The second D level of four bosons on a centre of charge 18, by projecting the repulsion

Four identical spinless bosons of unit mass and charge −1 move around a fixed charge Z = 18. In the continuum and in atomic units, H = Σᵢ(pᵢ²/2 − 18/rᵢ) + Σᵢ<ⱼ 1/rᵢⱼ. The sector D has L = 2 and even parity, with multiplets at E₁ ≤ E₂ ≤ …. Enclose E₂.

Bounds and ranges are rounded outwards (lower ends down, upper ends up), with the blocks' levels rounded down. The shares kept and each step's gap come from the printed numbers.

Without repulsion the orbitals lie at −162/n², and D begins with 1s³3d at −504; 1s³4d at −496.125; 1s³5d at −492.48. So E₂ ≥ −496.125. As Z → ∞ the second level becomes 1s³4d. The hydrogenic Slater integrals of 1s³4d, in units of Z, are F⁰ = 5/8 for 1s²; F⁰ = 121973/1953125, G² = 32192/48828125 for 1s4d.

For a projector P on pair functions, Cauchy–Schwarz gives 1/r₁₂ ≥ P(P r₁₂ P)⁻¹P (Bazley). With a single function this replaces ⟨1/r₁₂⟩ by 1/⟨r₁₂⟩. At Z = 18 the six pairs of 1s³4d D are:
pair | number | ⟨1/r₁₂⟩ | ⟨r₁₂⟩ | share kept
1s² S | 3 | F⁰ = 11.25 | 0.1215 | 73%
1s4d D | 3 | F⁰ + G²/5 = 1.126 | 1.170 | 76%
Summed over pairs, that keeps 27.3 of a repulsion of 37.1.

Let P cover all pairs from 1s, 3d–4d, so that a boson outside this set feels no repulsion. Lower all omitted orbitals of each l to the first of them, written for instance ≥5d (Fox). This comparison Hamiltonian splits into blocks. The inner block, with all four in the set, has 31 states, starting at −474.091 and −468.603. The others have infinitely degenerate levels. Here are the lowest few, one for each symmetry of the core, which is named by its largest component:
1s³ S + ≥5d: −461.315 − 162/25 ≥ −467.795
1s² S + ≥2p, ≥2p: −315.772 − 162/4 − 162/4 ≥ −396.772
No such block undercuts −468.603, so E₂ ≥ −468.603.

Next we add hydrogenic shells or compact orbitals r^(l+j) exp(−36r), j = 0, 1, …, whose one-boson levels are also replaced by lower bounds. Compact (1,1) means one s and one p in all. At each step E₂ lies above the lesser of the two block columns, and below full CI in the same orbitals, all verified in interval arithmetic. Gaps are relative to 36.130, the best CI energy's rise above −496.125, and times leave out the integrals and the other moves.
step | added | states | inner block's second level | lowest other block | CI | gap | seconds | other moves tried, and their gaps
1 | 1s, 3d–4d | 31 | −468.603 | S + ≥5d at −467.795 | −458.603 | 28% | 0.07 | –
2 | compact (1,1) | 77 | −462.922 | S + ≥5d at −462.112 | −458.916 | 11% | 0.04 | 5d: 26%
3 | compact (2,2,1) | 411 | −461.529 | S + ≥5d at −460.721 | −459.269 | 6.3% | 0.1 | 5d: 9.4%
4 | 5d | 785 | −461.460 | S + ≥6d at −458.741 | −459.824 | 4.5% | 0.1 | compact (3,3,2,1): 4.8%; 4f: 6.3%
5 | compact (3,3,2,1) | 3145 | −461.043 | S + ≥6d at −458.338 | −459.935 | 3.1% | 0.5 | 6d: 4.3%; 4f: 4.5%
6 | compact (5,4,3,2) | 10090 | −460.843 | S + ≥6d at −458.158 | −459.971 | 2.4% | 1.1 | 6d: 2.9%; 4f: 3.1%
7 | compact (7,6,5,4,3) | 80201 | −460.609 | S + ≥6d at −457.971 | −459.995 | 1.7% | 10 | 6d: 2.2%; 4f: 2.4%
Thus −460.609 ≤ E₂ ≤ −459.995, from step 7.

These diagnostics are uncertified, and use unrounded values. The last CI state's repulsion of 35.0 comes mainly from the pair symmetries below. The fourth column is the share that the projection misses in each step's own CI state. The last is how far the second inner level, whichever state that then is, falls if this symmetry's repulsion is dropped.
symmetry | pairs | repulsion | missed at steps 1–7 | fall
S | 3.00 | 32.1 | 27%, 6.7%, 3.3%, 3.3%, 2.4%, 1.9%, 1.3% | 32.5
D | 3.00 | 2.85 | 23%, 23%, 21%, 7.3%, 5.6%, 4.0%, 1.7% | 2.99
In all 0.46 is missed, 89% of it in S pairs, against a last gap of 0.614. Traces aside, the CI state (in brackets, the inner block's) has 3.000 (3.000) s and 1.000 (1.000) d bosons, and in unscreened orbitals it includes 80% (87%) 1s³4d, 16% (7.8%) 1s³5d and 3.5% (2.8%) 1s³3d.

The D continuum starts at the lowest S level of three bosons, which a separate calculation puts in [−453.06, −453.05]. So E₂ is bound by 6.93 to 7.56. Step 7's other eigenvalues put E₁ in [−466.061, −465.508]. With the inner block's next level in place of its second, the lower bound on E₃ first clears −459.995 at step 4, with −458.883, and reaches −458.092 at step 7, which proves E₃ − E₂ ≥ 1.903.

Beyond first order, Δ = E₂ + (49/32)Z² − 2.06275Z lies in [−1.614, −0.999]. Projection and CI at other charges give:
Z = 6 (1s, 3d–7d + 25 compact): E₂ in [−43.941, −43.830], Δ in [−1.193, −1.081]
Z = 10 (1s, 3d–5d + 25 compact): E₂ in [−133.810, −133.571], Δ in [−1.313, −1.073]